Exactly solvable pieces for the SU(3) Heisenberg model on the pendant-spin star lattice, J = (1, 1/2, 1/2)

SU(3) spins, each with three colours, sit on the infinite star lattice with one extra site hanging from every site. Its 2D cell has twelve sites (A1 to A6, B1 to B6), and A6(0,−1) is A6 shifted by (0,−1) cells. Each cell's 15 bonds form three symmetry classes:
class 1, J₁ = 1: A1–A2, A1–A4, A2–A4, A3–A5, A3–A6, A5–A6 (making triangles)
class 2, J₂ = 1/2: A1–A6(0,−1), A2–A3, A4–A5(−1,0) (making dimers)
class 3, J₃ = 1/2: A1–B3, A2–B1, A3–B2, A4–B4, A5–B5, A6–B6 (to the pendant sites, making dimers)
H = Σ J Pᵢⱼ counts each bond once, and Pᵢⱼ swaps two sites' colours. Bound the ground-state energy per site, e.

Let pₖ be the mean of ⟨P⟩ over class k. The classes have 1/2, 1/4 and 1/2 bonds per site, so e = (1/2)p₁ + (1/8)p₂ + (1/4)p₃. An operator inequality on a small piece, averaged over its symmetry copies, constrains p₁, p₂ and p₃ in any state. Minimizing e under such constraints gives a lower bound. A piece's sites are numbered as listed. The sum C of all swaps within a set equals Σ (column − row) over the boxes of its Young diagram, which has at most three rows, and subsets' diagrams combine by the Littlewood–Richardson rule. Diagrams are given by row lengths, in the order of the C terms.

Single bonds allow −1 ≤ p₁, p₂, p₃ ≤ 1, so e ≥ −7/8, with the optimum p = (−1, −1, −1).

Stars.
(a) On the three-arm star {A1, A2, A4, B3}, P₁₂+P₁₃+P₁₄ = C(1…4) − C(2…4) has minimum −2, at [2,1,1] [2,1] (C = −2, 0), and next −1, at [3,1] [3] (C = 2, 3). Its bonds 1–2, 1–3 (class 1) and 1–4 (class 3) give 2p₁ + p₃ ≥ −2, which the last optimum's −3 violates.
(b) On the four-arm star {A1, A2, A4, B3, A6(0,−1)}, P₁₂+P₁₃+P₁₄+P₁₅ = C(1…5) − C(2…5) has minimum −2, at [2,2,1] [2,2] (C = −2, 0) and [3,1,1] [3,1] (C = 0, 2), and next −1, at [4,1] [4] (C = 5, 6). Its bonds 1–2, 1–3 (class 1), 1–5 (class 2) and 1–4 (class 3) give 2p₁ + p₂ + p₃ ≥ −2, which the last optimum's −4 violates.
By (a) and (b), e = (1/8)(2p₁ + p₃) + (1/8)(2p₁ + p₂ + p₃) ≥ −1/4 − 1/4 = −1/2, now at p = (−1/2, 0, −1).

Simplices gain nothing, as p = (−1/2, 0, −1) still satisfies the one inequality kept for these pieces: 3p₁ ≥ −3, from equal weights on the triangle {A1, A2, A4}.

Pieces with weighted inner bonds gain nothing, as p = (−1/2, 0, −1) still satisfies all 5 inequalities kept for these pieces, which aren't listed here.

Trial states give upper bounds.
A group of n sites, antisymmetrized in n colours, has P = −1 inside. Between groups of n and m sites with s colours in common, ⟨P⟩ = s/(nm).
Colour {A1, A2, A4} with 1,2,3, {A3, A5, A6} with 1,2,3, {B1} with 1, {B2} with 1, {B3} with 1, {B4} with 1, {B5} with 1 and {B6} with 1, and repeat in every cell. Then p₁ = −1, p₂ = 1/3 and p₃ = 1/3, so e ≤ −3/8 = −0.375.
Random colours have e = 7/24, and the trial state gains 2/3 on that.

Each row keeps the pieces above it, except in the last column. Gaps run from the exact fractions above to the −3/8 of the trial state, relative to that gain.
pieces added | inequalities kept for these pieces (the strongest for each left side) | e ≥ | gap | e ≥ from these and single bonds
single bonds | 6 | −0.8750 | 75% | −0.8750
stars | 8 | −0.5000 | 19% | −0.5000
simplices | 1 | −0.5000 | 19% | −0.8750
pieces with weighted inner bonds | 5 | −0.5000 | 19% | −0.8750
Of the inequalities kept in all rows together, eleven aren't printed above, as no bound in the table needs them.

So −0.5000 ≤ e ≤ −0.3750. The trial state leaves slack 1/3 in (a) and 2/3 in (b). Multiplied by 1/8 and 1/8, that is 33% and 67% of the gap of 1/8. With e ≤ −3/8, single bonds and the lettered inequalities force p₁ ≤ 0.000.

Varying J₃ alone also uses:
  2p₁ + p₂ ≥ −2, from equal weights on the three-arm star {A1, A2, A4, A6(0,−1)}
The bound is then a broken line:
J₃ | optimal p | e ≥
0 to 1/2 | (−1, 0, 0) | −1/2
1/2 to 2 | (−1/2, 0, −1) | −1/4 − (1/2)J₃